Cutting planes from counting electrons and coupling spins: 6 electrons in 6 orbitals of oxazole with its C2–H7 bond stretched to 2.35 Å

Oxazole (C₃H₃NO, SMILES c1cocn1, with its heavy atoms numbered from the left), with its C2–H7 bond stretched from 1.07 to 2.35 Å. Bond lengths in Å: C1–C2 1.36; C4–N 1.29; C1–H6 1.07. We keep 6 electrons in 6 delocalized RHF/6-31G orbitals, named by their main parts, and freeze the other 30. Filled in the mean field: 1 = σ(C1–H6), 2 = π(C4–N) + π(C1–C2), 3 = π(C4–N) − π(C1–C2). Empty: 4 = π*(C4–N) − π*(C1–C2), 5 = π*(C4–N) + π*(C1–C2), 6 = σ*(C1–H6).

H = Σ h_pq E_pq + ½ Σ (pq|rs)(E_pq E_rs − δ_qr E_ps), where E_pq = a_p†a_q + b_p†b_q, and a and b annihilate up and down electrons. Our bounds are for this finite model, defined by these rounded integrals, with h_pq = h_qp, (pq|rs) = (qp|rs) = (rs|pq) and all others zero. Repulsion integrals under 10 were replaced by their mean field. All energies are in millihartree.
h11 = −2646, h22 = −2201, h33 = −1918, h44 = −1587, h55 = −1798, h66 = −1710, h16 = −244, h23 = 126, h24 = 198, h25 = −78, h34 = −31, h35 = 229, h45 = 106
(11|11) = 702, (11|22) = 321, (11|33) = 297, (11|44) = 257, (11|55) = 360, (11|66) = 654, (22|22) = 427, (22|33) = 341, (22|44) = 340, (22|55) = 411, (22|66) = 316, (33|33) = 368, (33|44) = 359, (33|55) = 362, (33|66) = 291, (44|44) = 392, (44|55) = 356, (44|66) = 254, (55|55) = 428, (55|66) = 353, (66|66) = 663
(12|12) = 11, (13|13) = 10, (15|15) = 22, (16|16) = 159, (23|23) = 84, (24|24) = 61, (25|25) = 85, (34|34) = 82, (35|35) = 84, (45|45) = 97, (56|56) = 15
(11|16) = 14, (11|23) = −74, (11|24) = −64, (11|25) = 65, (11|34) = 11, (11|35) = −90, (11|45) = −69, (22|16) = 61, (22|23) = 32, (22|24) = −52, (22|25) = −37, (22|34) = 14, (22|35) = −60, (22|45) = 36, (33|16) = 54, (33|23) = −20, (33|24) = 11, (33|34) = −20, (33|35) = 13, (33|45) = −23, (44|16) = 45, (44|23) = 13, (44|24) = 26, (44|35) = 32, (44|45) = 12, (55|16) = 76, (55|24) = −46, (55|25) = −19, (55|35) = −52, (66|16) = −13, (66|23) = −70, (66|24) = −61, (66|25) = 61, (66|34) = 11, (66|35) = −86, (66|45) = −65
(12|13) = −11, (12|15) = 15, (12|56) = 11, (13|15) = −14, (13|56) = −10, (14|15) = −11, (15|26) = 11, (15|36) = −10, (15|56) = 16, (16|23) = −22, (16|24) = −17, (16|25) = 23, (16|35) = −26, (16|45) = −22, (23|25) = −44, (23|34) = 41, (23|45) = 85, (24|25) = 21, (24|35) = 66, (25|34) = 36, (25|45) = −38, (26|56) = 10, (34|35) = −16, (34|45) = 54

How far can a lower bound on the energy E of the lowest singlet be raised by linear inequalities that can be derived by hand, with no new matrix conditions? The variational 2-RDM (two-electron reduced density matrix) lower bound, or bootstrap, is a semidefinite program. Its unknowns are the one- and two-body moments (expectation values), and it minimizes ⟨H⟩ under conditions that the true state meets. The moments that it finds, the minimizer, need not be those of any state. They can be taken real, and averaged over spin rotations and the changes of orbitals' signs that leave H unchanged. We start with the sum rules ⟨N⟩ = 6, ⟨E_pq N⟩ = 6⟨E_pq⟩ and ⟨S²⟩ = 0, and with ⟨O†O⟩ ≥ 0 for every O that removes two electrons (the P condition), adds two (Q) or moves one (G). At each step we try several further conditions, and keep the cheapest that gains at least three quarters as much as the best.

For orbital 1, say, n1 = E11, m1 = 2 − n1, S1 is its spin, and z1, s1 and d1 project on zero, single and double occupation. A configuration lists the number of electrons in each orbital. The upper bound comes from a trial state, here the lowest singlet eigenvector, at −8475.867. Its main configurations, with their weights rounded down, are 222000 92.0%, 211110 2.6%, 220200 2.0%, 202020 0.78%, 220020 0.72%, 022002 0.67%. Numbers are computed in floating point unless they are called proved. Proved bounds are rounded outwards. Unproved energies and gains can be off by 1 in their last digit, as we round them so that they add up. Working uses the printed numbers, an expectation value given without working uses the unrounded moments, and a 0 may be a small number rounded.

Step 1. P, Q and G give −8482.186, which leaves a gap of 6.319. We show a few of the moments, rounded, in units of 10⁻⁴. We mostly pick ones that differ a lot from the trial state's, or that a test below depends on.
moment | meaning | trial state | minimizer
d5 | orbital 5 doubly occupied | 165 | 242
z1 | σ(C1–H6) empty | 75 | 99
m1m2 | holes in σ(C1–H6) times holes in orbital 2 | 18 | 273
m1n4 | holes in σ(C1–H6) times electrons in orbital 4 | 17 | 287
S1·S5 | spin correlation of σ(C1–H6) and orbital 5 | 2 | 12
S3·S5 | spin correlation of orbital 3 and orbital 5 | −94 | −96
E52² | a pair from orbital 2 to orbital 5 | −1802 | −2052
Against the trial state, the minimizer changes the terms of H that move no electrons by +4.37. Among the others, it saves most on moving a pair from orbital 2 to orbital 5 (−2.13), then a pair from orbital 2 to orbital 4 (−2.06), then a pair from σ(C1–H6) to σ*(C1–H6) (−1.87).
With K = n4 + n5 + n6 electrons excited, ⟨K(K − 1)⟩/⟨K⟩ would be 1 for double excitations alone. It is 1.08 in the trial state and 1.98 in the minimizer, whose excitations come in larger bunches.

To find the numbered tests, we scan thousands of simple inequalities at the minimizer, and pick a few that it breaks, favouring short ones with a large estimated gain.

(1) The spin of orbital 5 can't pair fully with orbitals 3 and 4 at once. They have spin j ≤ 1, and its product with a spin ½ is at least −(j + 1)/2. So S5·(S3 + S4) ≥ −s5.
⟨s5 + S3·S5 + S4·S5⟩ = 166 + (−96) + (−119) = −49, which is impossible. The trial state gives 26.7. Mixing in 49/75.7 ≈ 65% of the trial state would repair it, so alone it can close at most that much of the gap.

(2) An odd number of electrons in orbital 5 leaves a net spin. With Y = n5 − 1 and T = 2 S1 − S5, Y + 2Tz is odd, so its square is at least 1, and averaging over rotations gives 3Y² + 4T² ≥ 3.
⟨Y²⟩ = ⟨1 − n5 + 2 d5⟩ = 10000 − 651 + 2(242) = 9833
⟨T²⟩ = ⟨3 s1 + ¾ s5 − 4 S1·S5⟩ = 3(4) + ¾(166) − 4(12) = 88.5
⟨3Y² + 4T² − 3⟩ = 3(9833) + 4(88.5) − 30000 = −147, which is impossible. The trial state gives 158. So alone it can close at most 147/305 ≈ 48% of the gap.

(3) W = S4·S5 − 3 S2·S5 vanishes unless orbital 5 has an unpaired electron. If only orbital 4 has one too, W ≥ −¾, and if only 2 has, W ≥ −¾. If both have, W is −½ in the quartet and ½ ± ½√13 in the doublets. So, rounding down, W ≥ −(11/8) s5.
⟨(11/8) s5 + S4·S5 − 3 S2·S5⟩ = (11/8)(166) + (−119) − 3(83) ≈ −140, which is impossible. The trial state gives 65. So alone it can close at most 140/205 ≈ 68% of the gap.

A condition's cost is its number of Lagrange multipliers: one for an equation or inequality, and r(r + 1)/2 for each spin block with r rows, which makes 2034 for P, Q and G. Its gain is the rise in the bound when we add it and solve again.
condition | cost | gain
(1) alone | 1 | 0.244
(2) alone | 1 | 0.044
(3) alone | 1 | 0.426
(1), (2) and (3) | 3 | 0.442
(2) for every choice of orbitals | 30 | 0.052
(1) for every choice of orbitals | 60 | 0.619
(3) for every choice of orbitals | 120 | 0.695
We keep (1) for every choice of orbitals, and the gap falls to 5.700.

Step 2. The unit is now 10⁻⁵.
moment | meaning | trial state | minimizer
d5 | orbital 5 doubly occupied | 1647 | 2100
z2 | orbital 2 empty | 1292 | 1736
m1m2 | holes in σ(C1–H6) times holes in orbital 2 | 175 | 2725
m1n6 | holes in σ(C1–H6) times electrons in σ*(C1–H6) | 3067 | 3964
E52² | a pair from orbital 2 to orbital 5 | −18016 | −20285
⟨K(K − 1)⟩/⟨K⟩ is 1.81, against 1.08 in the trial state.

(4) The spin of orbital 5 can couple to orbital 2 only while that holds one electron, and S2·S5 is −¾ in a singlet and ¼ in a triplet. So S2·S5 ≤ ¼ s2.
⟨¼ s2 − S2·S5⟩ = ¼(2473) − 656 ≈ −38, which is impossible. The trial state gives 140. So alone it can close at most 38/178 ≈ 21% of the gap.

(5) X = m1 − n6, or 2 less the electrons in σ(C1–H6) and σ*(C1–H6), takes integer values, so X² ≥ X.
⟨X⟩ = ⟨m1 − n6⟩ = 2051 − 1996 = 55
⟨X²⟩ = ⟨m1 + n6 + 2 z1 + 2 d6 − 2 m1n6⟩ = 2051 + 1996 + 2(1006) + 2(944) − 2(3964) = 19
⟨½X(X − 1)⟩ = ½(19) − ½(55) = −18, which is impossible. The trial state gives 20.1. So alone it can close at most 18/38.1 ≈ 47% of the gap.

(6) W = 8 S4·S5 + 5 S3·S5 vanishes unless orbital 5 has an unpaired electron. If only orbital 4 has one too, W ≥ −6, and if only 3 has, W ≥ −15/4. If both have, W is 13/4 in the quartet and −27/4 or ¼ in the doublets. So W ≥ −(27/4) s5.
⟨(27/4) s5 + 8 S4·S5 + 5 S3·S5⟩ = (27/4)(2462) + 8(−1632) + 5(−831) = −592.5, which is impossible. The trial state gives 1088. So alone it can close at most 592.5/1680.5 ≈ 35% of the gap.

condition | cost | gain
(4) alone | 1 | 0.020
(5) alone | 1 | 0.035
(6) alone | 1 | 0.053
(3) alone | 1 | 0.035
(4), (5) and (6) | 3 | 0.095
(5) for every choice of orbitals | 15 | 0.035
(4) for every choice of orbitals | 30 | 0.080
(6) for every choice of orbitals | 120 | 0.100
(3) for every choice of orbitals | 120 | 0.085
The last addition has cut the gain of (3) from 0.426 to 0.035. We keep (4), (5) and (6), and the gap falls to 5.605.

Step 3. The unit is now 10⁻⁴.
moment | meaning | trial state | minimizer
z3 | orbital 3 empty | 310 | 353
m1m2 | holes in σ(C1–H6) times holes in orbital 2 | 18 | 283
m1n4 | holes in σ(C1–H6) times electrons in orbital 4 | 17 | 282
m1n5 | holes in σ(C1–H6) times electrons in orbital 5 | 30 | 246
E52² | a pair from orbital 2 to orbital 5 | −1802 | −2033
⟨K(K − 1)⟩/⟨K⟩ is 1.82, against 1.08 in the trial state.

(7) An odd number of electrons in σ(C1–H6), orbital 5 and σ*(C1–H6) leaves a net spin. With Y = m1 − n5 − n6 + 1 and T = S1 − S5 − S6, Y + 2Tz is odd, so 3Y² + 4T² ≥ 3.
⟨Y²⟩ = ⟨1 + 3 m1 − n5 − n6 + 2 z1 + 2 d5 + 2 d6 − 2 m1n5 − 2 m1n6 + 2 n5n6⟩ = 10000 + 3(204) − 668 − 200 + 2(101) + 2(209) + 2(96) − 2(246) − 2(397) + 2(205) = 9680
⟨T²⟩ = ⟨¾ s1 + ¾ s5 + ¾ s6 − 2 S1·S5 − 2 S1·S6 + 2 S5·S6⟩ = ¾(2) + ¾(250) + ¾(8) − 2(3) − 2(−1) + 2(−7) = 177
⟨3Y² + 4T² − 3⟩ = 3(9680) + 4(177) − 30000 = −252, which is impossible. The trial state gives 57. So alone it can close at most 252/309 ≈ 82% of the gap.

(8) W = 3 S2·S3 − 5 S3·S4 vanishes unless orbital 3 has an unpaired electron. If only orbital 2 has one too, W ≥ −9/4, and if only 4 has, W ≥ −5/4. If both have, W is −½ in the quartet and −3 or 4 in the doublets. So W ≥ −3 s3.
⟨3 s3 + 3 S2·S3 − 5 S3·S4⟩ = 3(238) + 3(−149) − 5(62) = −43, which is impossible. The trial state gives 39. So alone it can close at most 43/82 ≈ 52% of the gap.

condition | cost | gain
(7) alone | 1 | 0.044
(8) alone | 1 | 0.058
(3) alone | 1 | 0.000
(7) and (8) | 2 | 0.119
(7) for every choice of orbitals | 60 | 0.071
(8) for every choice of orbitals | 120 | 0.091
(3) for every choice of orbitals | 120 | 0.017
We keep (7) and (8), and the gap falls to 5.486.

In one more step we solve with 5 conditions, but the one that we would keep narrows the gap by under 1%. We stop without it.

Erdahl's T1 condition is ⟨O†O + OO†⟩ ≥ 0 for any sum O of products of three annihilators. The three-body terms cancel. T2 is like T1, but for products of a creator followed by two annihilators. T2′ extends T2 by letting each of its two squares add its own single annihilators, on any of the same orbitals, to O.
These three additions cost 65, and close 13% of the gap. Leaving out each addition in turn would lose 0.089, 0.081 and 0.119. For comparison, P, Q and G would leave 0.824 with all of T1 at a cost of 2695, or 0.057 with all of T2′ at a cost of 30201. On top of all of T2′, our inequalities would add next to nothing.

For the conditions that we kept, the Lagrange multipliers write H as a constant plus terms with nonnegative expectation values (a sum-of-squares certificate, too long to print). Rounding them and the trial state, checking in exact arithmetic and rounding the result outwards proves −8481.354 ≤ E ≤ −8475.867.
Evaluating the certificate in the trial state shows where the remaining gap is, rounded so as to add up: 0.688 in P, 1.175 in Q, 3.077 in G, 0.168 in (1) for every choice of orbitals, 0.271 in (4), (5) and (6) and 0.107 in (7) and (8).